Lehmann's bounds on three ¹A₁ levels of two electrons on charges 1/2, 3/2 and 1/2 (isosceles triangle with apex angle 90°, R = 1.5 bohr)

Two electrons move in the continuum around fixed point charges: X(1) and X(3) are each a distance R from X(2), at an angle of 90°, where R = 1.5. In atomic units Ĥ = h₁ + h₂ + 1/r₁₂, with h = −∇²/2 − (1/2)/r_X(1) − (3/2)/r_X(2) − (1/2)/r_X(3). Energies omit the Coulomb energy among the centres, 2·(3/4)/1.5 + (1/4)/2.121 ≈ 1.118. The point group is C2v, with X(1) at (0, 1.06, −0.64), X(2) at (0, 0, 0.42) and X(3) at (0, −1.06, −0.64). In the sector ¹A₁ (totally symmetric), the levels are E₀ ≤ E₁ ≤ …, with each multiplet counted once. Enclose the lowest few together.

Energy bounds are rounded outwards (lower ones and ρ down, upper ones up), and certified gaps are rounded up. Heights above E₀ and their percentages come from the printed bounds.

The states of h below −0.154 are counted by the eigenvalues above 1 of its Birman–Schwinger kernel. Expanding that in 1518 Sturmians, with a bound on the rest, shows that eigenvalue number 31 is at most 0.914, so there are only 30: 13×a₁ + 7×b₂ + 7×b₁ + 3×a₂. Gaussian orbitals |i⟩ approximate those, and 6×a₁ + 3×b₁ + 3×b₂ + a₂ more allow for correlation. Bounds on their residuals prove h ≥ Σ eᵢ|i⟩⟨i| − 0.154(1 − P), where P projects on all 43. These are the main ones used below, with their radius about the centre of charge, their mean inverse distance from each kind of centre (which shows where they sit) and their e:

orbital | √⟨r²⟩ | ⟨1/r_X(1)⟩ | ⟨1/r_X(2)⟩ | e
1a₁ | 1.13 | 0.70 | 1.52 | −1.7962
2a₁ | 2.26 | 0.60 | 0.63 | −0.7856
3a₁ | 3.4 | 0.34 | 0.47 | −0.5834
4a₁ | 4.6 | 0.30 | 0.29 | −0.3611
5a₁ | 5.2 | 0.26 | 0.27 | −0.3410
6a₁ | 4.7 | 0.26 | 0.27 | −0.3389
7a₁ | 6.9 | 0.18 | 0.23 | −0.2848

Without repulsion a configuration has its bare energy, the sum of its e. A state with an electron outside P is only known to lie above −1.7962 − 0.154 = −1.9502, a ceiling on every bound from these orbitals. Bazley's projection restores part of the repulsion: by Cauchy–Schwarz, 1/r₁₂ is at least the operator that is (Q r₁₂ Q)⁻¹ on a set Q of configurations and 0 elsewhere, so that replacement lowers every level.

Alone in Q, a configuration is lifted by 1/⟨r₁₂⟩, which is less than its true ⟨1/r₁₂⟩, while the others stay at their bare energies. The lowest few are:

sector | configuration | bare | ⟨r₁₂⟩ | bare + 1/⟨r₁₂⟩ | ⟨1/r₁₂⟩
¹A₁ | (1a₁)² | −1.7962 − 1.7962 = −3.5924 | 1.397 | −2.88 | 0.965
¹A₁ | 1a₁ 2a₁ | −1.7962 − 0.7856 = −2.5818 | 2.224 | −2.13 | 0.625
¹A₁ | 1a₁ 3a₁ | −1.7962 − 0.5834 = −2.3796 | 3.182 | −2.07 | 0.443
¹A₁ | 1a₁ 4a₁ | −1.7962 − 0.3611 = −2.1573 | 4.500 | −1.94 | 0.287
¹A₁ | 1a₁ 5a₁ | −1.7962 − 0.3410 = −2.1372 | 4.999 | −1.94 | 0.266
¹A₁ | 1a₁ 6a₁ | −1.7962 − 0.3389 = −2.1351 | 4.451 | −1.91 | 0.269
¹A₁ | 1a₁ 7a₁ | −1.7962 − 0.2848 = −2.0810 | 6.491 | −1.93 | 0.218

That projection supplies a ρ ≤ Eₙ. Take the lowest n Ritz functions ψ of K correlated Gaussians, with upper bounds λ and residuals r = (Ĥ − λ)ψ. If their matrix of (Ĥ − x)(Ĥ − ρ) has k negative eigenvalues, then at least k levels lie between x and ρ, so Eₙ₋ₖ > x. That is Lehmann's bound. Even with half its kinetic energy, h is certified to stay above −3. So with T the electrons' kinetic energy and any s > 0, Ĥ + c ≥ (T + s)/2 for c = 6 + s/2. Dividing the product by Ĥ + c gives a weighted bound, in which (ρ + c)μ takes the place of ‖r‖² when x is near λ, for a certified μ ≥ 2⟨r|(T + s)⁻¹|r⟩. For comparison, "one by one" estimates the gap from applying that to single functions from the top down, each taking as its ρ the better of the result for the level above and Bazley's bound on it.

¹A₁ has 19·20/2 (a₁⊗a₁) + 10·11/2 (b₂⊗b₂) + 10·11/2 (b₁⊗b₁) + 4·5/2 (a₂⊗a₂) = 310 configurations. With Q made from the lowest orbitals:

orbitals | size of Q | E₀ ≥ | E₁ ≥ | E₂ ≥ | E₃ ≥
1 | 1 | −2.8765 | −2.5818 | −2.3796 | −2.1573
2 | 3 | −2.8679 | −2.3796 | −2.1573 | −2.1372
3 | 4 | −2.8643 | −2.3796 | −2.1573 | −2.1372
4 | 5 | −2.8623 | −2.3796 | −2.1573 | −2.1372
6 | 12 | −2.8494 | −2.1372 | −2.1351 | −2.1165
9 | 20 | −2.8481 | −2.1351 | −2.1171 | −2.0810
13 | 34 | −2.8463 | −2.1160 | −2.0810 | −2.0401
30 | 153 | −2.8407 | −2.1142 | −2.0440 | ceiling
36 | 223 | −2.8269 | −2.1069 | −2.0406 | ceiling
43 | 310 | −2.7841 | −2.0937 | −2.0322 | ceiling

Take n = 3, ρ = −1.951, s = 2 and c = 7. In brackets is each Ritz value's gap to its weighted lower bound, with both rounded outwards:

K | λ₀ | λ₁ | λ₂ | seconds
12 | −2.740 (1.056) | −2.054 (1.430) | −2.007 (0.908) | 1.1
24 | −2.750 (0.068) | −2.078 (0.443) | −2.0231 (0.4469) | 2.3
48 | −2.7540 (0.0093) | −2.083 (0.077) | −2.0267 (0.0894) | 5.3
96 | −2.7545 (0.0013) | −2.0843 (0.0105) | −2.0273 (0.0148) | 15
192 | −2.75459 (0.00014) | −2.0845 (0.0016) | −2.0274 (0.0019) | 49
384 | −2.754599 (0.000016) | −2.08451 (0.00019) | −2.02748 (0.00023) | 200

At K = 384, the certified gaps compare with the estimates from the matrix's diagonal alone:

level | ‖r‖²/(ρ − λ) | unweighted gap | μ(ρ + c)/(ρ − λ) | weighted gap | one by one
E₀ | 0.0327/0.803599 ≈ 0.041 | 0.042 | 2.45×10⁻⁶·5.049/0.803599 ≈ 1.5×10⁻⁵ | 0.000016 | 1.8×10⁻⁵
E₁ | 0.0349/0.13351 ≈ 0.26 | 0.37 | 4.68×10⁻⁶·5.049/0.13351 ≈ 0.00018 | 0.00019 | 0.00041
E₂ | 0.0326/0.07648 ≈ 0.43 | 0.32 | 3.39×10⁻⁶·5.049/0.07648 ≈ 0.00022 | 0.00023 | 0.00022

level | leading configurations (uncertified) | best enclosure | height above E₀
E₀ | (1a₁)² 91% | [−2.754615, −2.754599] | —
E₁ | 1a₁ 2a₁ 67%, 1a₁ 5a₁ 16% | [−2.08470, −2.08451] | [0.669899, 0.670105] (±0.015%)
E₂ | 1a₁ 3a₁ 67%, 1a₁ 7a₁ 28% | [−2.02771, −2.02748] | [0.726889, 0.727135] (±0.017%)